Zero-point isotope shift between ⁸⁶Sr³¹P and ⁸⁸Sr³¹P

The ²Π state of ⁸⁶Sr³¹P, not rotating and with electron spin ignored, is modelled in cm⁻¹ on the whole line by

H = −1.251413 d²/dx² + V, V = 16830y² + 600y³ + 300y⁴ − 300y⁵, y = 1 − e⁻ˣ < 1.

Here x = 1.3(r − 2.67) for a bond length r in Å, and the reduced mass 22.76578 u gives the kinetic coefficient K = 1.251413. V was fitted to B3LYP/def2-TZVPP energies from 2.42 to 3.05 Å (rms error 2 cm⁻¹ about its unrounded minimum) and made to keep a single well outside that range; the rounded numbers define H.

For ⁸⁸Sr³¹P (reduced mass 22.90362 u) V is the same and K = 1.243882. With E(K) the lowest eigenvalue, bound Δ = E(1.251413) − E(1.243882), and the rms spread of r in ⁸⁶Sr³¹P. All claims are about this model, not about experiment.

Bounds, including derived ones and any figure marked "at least", are rounded outwards (lower ones down, upper ones up). Percentages of Δ come from the printed bounds, and ⟨V⟩ is the printed upper bound less the kinetic energy.

Sturm's theorem gives V ≥ 16648(y + 0.00013)² − 0.026, a Morse curve, so at each K used below

E(K) ≥ 1.00013√(16648K) − K/4 − 0.026.

This is 144.018 for ⁸⁶Sr³¹P and 143.584 for ⁸⁸Sr³¹P. The state exp(−px − be⁻ˣ) has kinetic energy Kp/2. For ⁸⁶Sr³¹P, p = 115.53 and b = 116 give 72.287872 and ⟨V⟩ ≈ 72.551430, so E ≤ 144.839302, with energy variance 0.1685. For ⁸⁸Sr³¹P, p = 115.83 and b = 116.3 give 72.039426 and ⟨V⟩ ≈ 72.364259, so E ≤ 144.403685, with energy variance 0.1653. From V ≥ 16600y², the next levels are at least 429.5 and 428.2. Temple's inequality subtracts 0.1685/284.66 and 0.1653/283.80, leaving the lower bounds 144.838709 and 144.403102.

Subtracting gives −0.4 ≤ Δ ≤ 1.3 with the Morse bound, which does not even fix the sign. But H is linear in K, so E(K) is concave, and the slope Δ/0.007531 lies between those of chords reaching a distance h further out on either side, to fictitious masses. Errors in E are then multiplied by 0.007531/h, while curvature costs more as h grows. With h = 0.2, the Morse formula gives E(1.451413) ≥ 155.076 and E(1.043882) ≥ 131.557, so

(155.076 − 144.839302)/0.2 ≤ Δ/0.007531 ≤ (144.403685 − 131.557)/0.2, or 0.385 ≤ Δ ≤ 0.484.

The table repeats this with three grades of bound on E, each also calculated at the fictitious masses. The last multiplies the trial state by a sextic in y (7 ms per mass), which gives [144.8390967, 144.8390968] and [144.4034772, 144.4034773] for the two real ones.

Δ from | Morse | Temple | Temple, 7 functions
subtraction | [−0.4, 1.3] | [0.4350, 0.4362] | [0.4356194, 0.4356196]
h = 0.6 | [0.37, 0.52] | [0.39, 0.51] | [0.39, 0.51]
h = 0.2 | [0.385, 0.484] | [0.418, 0.456] | [0.418, 0.456]
h = 0.05 | [0.30, 0.57] | [0.430, 0.441] | [0.430, 0.441]
h = 0.01 | [−0.2, 1.1] | [0.4336, 0.4377] | [0.4340, 0.4372]
h = 0.002 | [−2.7, 3.6] | [0.4322, 0.4387] | [0.4347, 0.4365]

With the Morse bound, chords at h = 0.2 narrow the width from 390% of Δ to 23%. With Temple's, subtraction (0.28% of Δ) beats the best chords (0.94%, at h = 0.01). With 7 functions, subtraction (4.6×10⁻⁵% of Δ) beats the best chords (0.41%, at h = 0.002). The table's best ends give 0.4356194 ≤ Δ ≤ 0.4356196 cm⁻¹. The harmonic rule √16830·(√1.251413 − √1.243882) = 0.437340 is too high by at least 0.0017; less the Morse term 0.007531/4 it is 0.435457, too low by at least 0.00016.

The slope dE/dK is ⟨−d²/dx²⟩. Chords to K = 1.251413 ± 0.001, with 11 functions, put it between 57.744 and 57.768, so Heisenberg's inequality gives Var x ≥ 1/(4·57.768). In the other direction, the sum rule Σₙ(Eₙ − E₀)|x₀ₙ|² = 1.251413 gives Var x ≤ 1.251413/(E₁ − E₀). From V ≥ 16680(y + 0.0007)² − 1, E₂ ≥ 714, and Lehmann's method with 10 functions proves E₁ − E₀ ≥ 287.94. Dividing by the scale 1.3 Å⁻¹, the rms spread of r in ⁸⁶Sr³¹P lies in [5.060, 5.072] pm. A grid solution has 5.066 pm, with 0.41% of the sum rule beyond n = 1 (both uncertified). The harmonic value 5.05092 pm is too low by at least 0.0090 pm.

Gaps and ratios use the printed bounds unless stated. Intermediate decimals and uncertified values are each rounded from full precision.